Counting the bound states of the well r e^(−r) + e^(−2r)

In the continuum in three dimensions, H = −∇² + V(r) (ħ = 1, mass ½), with V(r) = −40(r e^(−r) + e^(−2r)). For E = 0, −4 and −9, limit the number N(ℓ) of levels below E with angular momentum ℓ, and the total Σ(2ℓ + 1)N(ℓ).

Limits and their constants are rounded outwards to the digits shown (lower ones down, upper ones up), before being turned into whole counts. The tables' limits and the percentages come from the printed numbers.

In t = ln r, N(ℓ) counts the levels of −d²/dt² − q below −λ², where λ = ℓ + ½ and q = r²(E − V). At E = 0, q = 40r²(r + e^(−r))e^(−r), which peaks at r ≈ 2.9. As q ≤ 54.71 ≤ 7.5², only ℓ ≤ 6 can count (Hardy). Each nodal interval needs its own share of ∫q₊^p dt, where q₊ = max(q, 0) (Bargmann for p = 1, otherwise Glaser–Martin–Grosse–Thirring):
∫q₊ dt = 90, times 1/2, gives N ≤ 45.00/λ
∫q₊² dt = 543275/162 ≈ 3353.5, times 3/16, gives N ≤ 628.8/λ³
∫q₊⁴ dt ≈ 6955000, times 945/8192, gives N ≤ 802400/λ⁷
∫√q₊ dt ≈ 18.321, times 2/π, gives N ≤ 11.67, as V is monotonic (Calogero–Cohn)
Solvable wells in t, with y ∝ r^b, give both limits. Morse's c + A(2y − y²) has ⌈(√A − √(λ² − c))/|b| − ½⌉ levels. Pöschl and Teller's c + Ay/(1 + y)² has ⌈(√(A + b²/4) − 2√(λ² − c))/b − ½⌉ levels. A negative count means none. Interval arithmetic proves:
(a) Aimed at ℓ = 4, y = √(r/2.9) allows q ≥ −149.63 + 200(2y − y²), so N ≥ ⌈27.784 − 2√(λ² + 149.63)⌉.
(b) Aimed at ℓ = 0, y = (r/3.5)^(5/4) allows q ≥ −1.74 + 49(2y − y²), so N ≥ ⌈5.100 − 4√(λ² + 1.74)/5⌉.
(c) Aimed at ℓ = 4, y = (r/2.7)^(5/2) allows q ≤ 5.21 + 212y/(1 + y)², so N ≤ ⌈5.346 − 4√(λ² − 5.21)/5⌉ for λ² > 5.21.
(d) Aimed at ℓ = 0, y = (r/2.6)² allows q ≤ 0.04 + 228y/(1 + y)², so N ≤ ⌈7.067 − √(λ² − 0.04)⌉.
The table has the three integral limits that depend on λ, which are to be rounded down, and the lettered ones, which are to be rounded up. Then come the range that all the limits prove, Calogero and Cohn's included, and the true N from a validated node count.
ℓ | p=1 | p=2 | p=4 | (a) | (b) | (c) | (d) | proved | N
0 | 90.0 | 5040 | 103000000 | 3.29 | 3.97 | none | 6.61 | 4–7 | 6
1 | 30.0 | 187 | 47000 | 3.13 | 3.50 | none | 5.59 | 4–6 | 5
2 | 18.0 | 40.3 | 1320 | 2.81 | 2.83 | 4.54 | 4.58 | 3–5 | 4
3 | 12.9 | 14.7 | 125 | 2.33 | 2.10 | 3.23 | 3.58 | 3–4 | 3
4 | 10.0 | 6.91 | 21.5 | 1.71 | 1.34 | 2.25 | 2.58 | 2–3 | 2
5 | 8.19 | 3.78 | 5.28 | 0.96 | 0.57 | 1.35 | 1.58 | 1–2 | 2
6 | 6.93 | 2.29 | 1.64 | 0.07 | −0.21 | 0.48 | 0.58 | 1 | 1
The total, 115, is bracketed by 4 + 12 + 15 + 21 + 18 + 11 + 13 = 94 and 7 + 18 + 25 + 28 + 27 + 22 + 13 = 140. For ℓ ≤ 6, Bargmann alone allows 610, and all the integrals 276. Numerically, as λ rises from ½, N drops at λ ≈ 0.6223, 1.9610, 3.2248, 4.4504, 5.6508 and 6.8308. These have Σλ ≈ 22.7401 and Σλ³ ≈ 628.625, which are 51% and 99.97% of their Lieb–Thirring limits, 45.00 and 628.8.

At E = −4, q = −4r² + 40r³e^(−r) + 40r²e^(−2r), which peaks at r ≈ 2.1 and vanishes at 3.59. As q ≤ 30.37 ≤ 6.5², only ℓ ≤ 5 can count. The integrals are about 39.800, 826.31, 530000 and 10.882, so N ≤ 19.90/λ, 155.0/λ³, 61140/λ⁷ and 6.93.
(a) Aimed at ℓ = 4, y = (r/2.1)^(5/4) allows q ≥ −9.69 + 40(2y − y²), so N ≥ ⌈4.559 − 4√(λ² + 9.69)/5⌉.
(b) Aimed at ℓ = 0, y = (r/2.2)^(3/2) allows q ≥ −0.44 + 29(2y − y²), so N ≥ ⌈3.090 − 2√(λ² + 0.44)/3⌉.
(c) Aimed at ℓ = 4, y = (r/2)⁴ allows q ≤ 12.57 + 76y/(1 + y)², so N ≤ ⌈1.737 − √(λ² − 12.57)/2⌉ for λ² > 12.57.
(d) Aimed at ℓ = 0, y = (r/1.5)^(5/2) allows q ≤ 0.17 + 168y/(1 + y)², so N ≤ ⌈4.709 − 4√(λ² − 0.17)/5⌉.
ℓ | p=1 | p=2 | p=4 | (a) | (b) | (c) | (d) | proved | N
0 | 39.8 | 1240 | 7830000 | 2.03 | 2.53 | none | 4.49 | 3–5 | 3
1 | 13.3 | 45.93 | 3580 | 1.79 | 1.99 | none | 3.56 | 2–4 | 3
2 | 7.96 | 9.92 | 101 | 1.36 | 1.36 | none | 2.74 | 2–3 | 2
3 | 5.69 | 3.62 | 9.51 | 0.81 | 0.71 | none | 1.93 | 1–2 | 1
4 | 4.43 | 1.71 | 1.64 | 0.18 | 0.05 | 0.36 | 1.13 | 1 | 1
5 | 3.62 | 0.94 | 0.41 | −0.50 | −0.61 | −0.36 | 0.33 | 0 | 0
The total, 38, is bracketed by 3 + 6 + 10 + 7 + 9 = 35 and 5 + 12 + 15 + 14 + 9 = 55.

At E = −9, q = −9r² + 40r³e^(−r) + 40r²e^(−2r), which peaks at r ≈ 1.5 and vanishes at 2.41. As q ≤ 14.36 ≤ 4.5², only ℓ ≤ 3 can count. The integrals are about 18.0263, 175.54, 24997 and 7.2307, so N ≤ 9.014/λ, 32.92/λ³, 2884/λ⁷ and 4.61.
(a) Aimed at ℓ = 0, y = (r/1.5)^(3/2) allows q ≥ −0.45 + 14(2y − y²), so N ≥ ⌈1.994 − 2√(λ² + 0.45)/3⌉.
(b) Aimed at ℓ = 2, y = (r/1.4)³ allows q ≤ 2.73 + 48y/(1 + y)², so N ≤ ⌈1.863 − 2√(λ² − 2.73)/3⌉ for λ² > 2.73.
(c) Aimed at ℓ = 0, y = (r/1.1)^(5/2) allows q ≤ 0.09 + 76y/(1 + y)², so N ≤ ⌈3.023 − 4√(λ² − 0.09)/5⌉.
ℓ | p=1 | p=2 | p=4 | (a) | (b) | (c) | proved | N
0 | 18.1 | 264 | 370000 | 1.43 | none | 2.71 | 2–3 | 2
1 | 6.01 | 9.76 | 169 | 0.89 | none | 1.85 | 1–2 | 1
2 | 3.61 | 2.11 | 4.73 | 0.26 | 0.62 | 1.04 | 1 | 1
3 | 2.58 | 0.77 | 0.45 | −0.39 | −0.19 | 0.24 | 0 | 0
The total, 10, is bracketed by 2 + 3 + 5 = 10 and 3 + 6 + 5 = 14.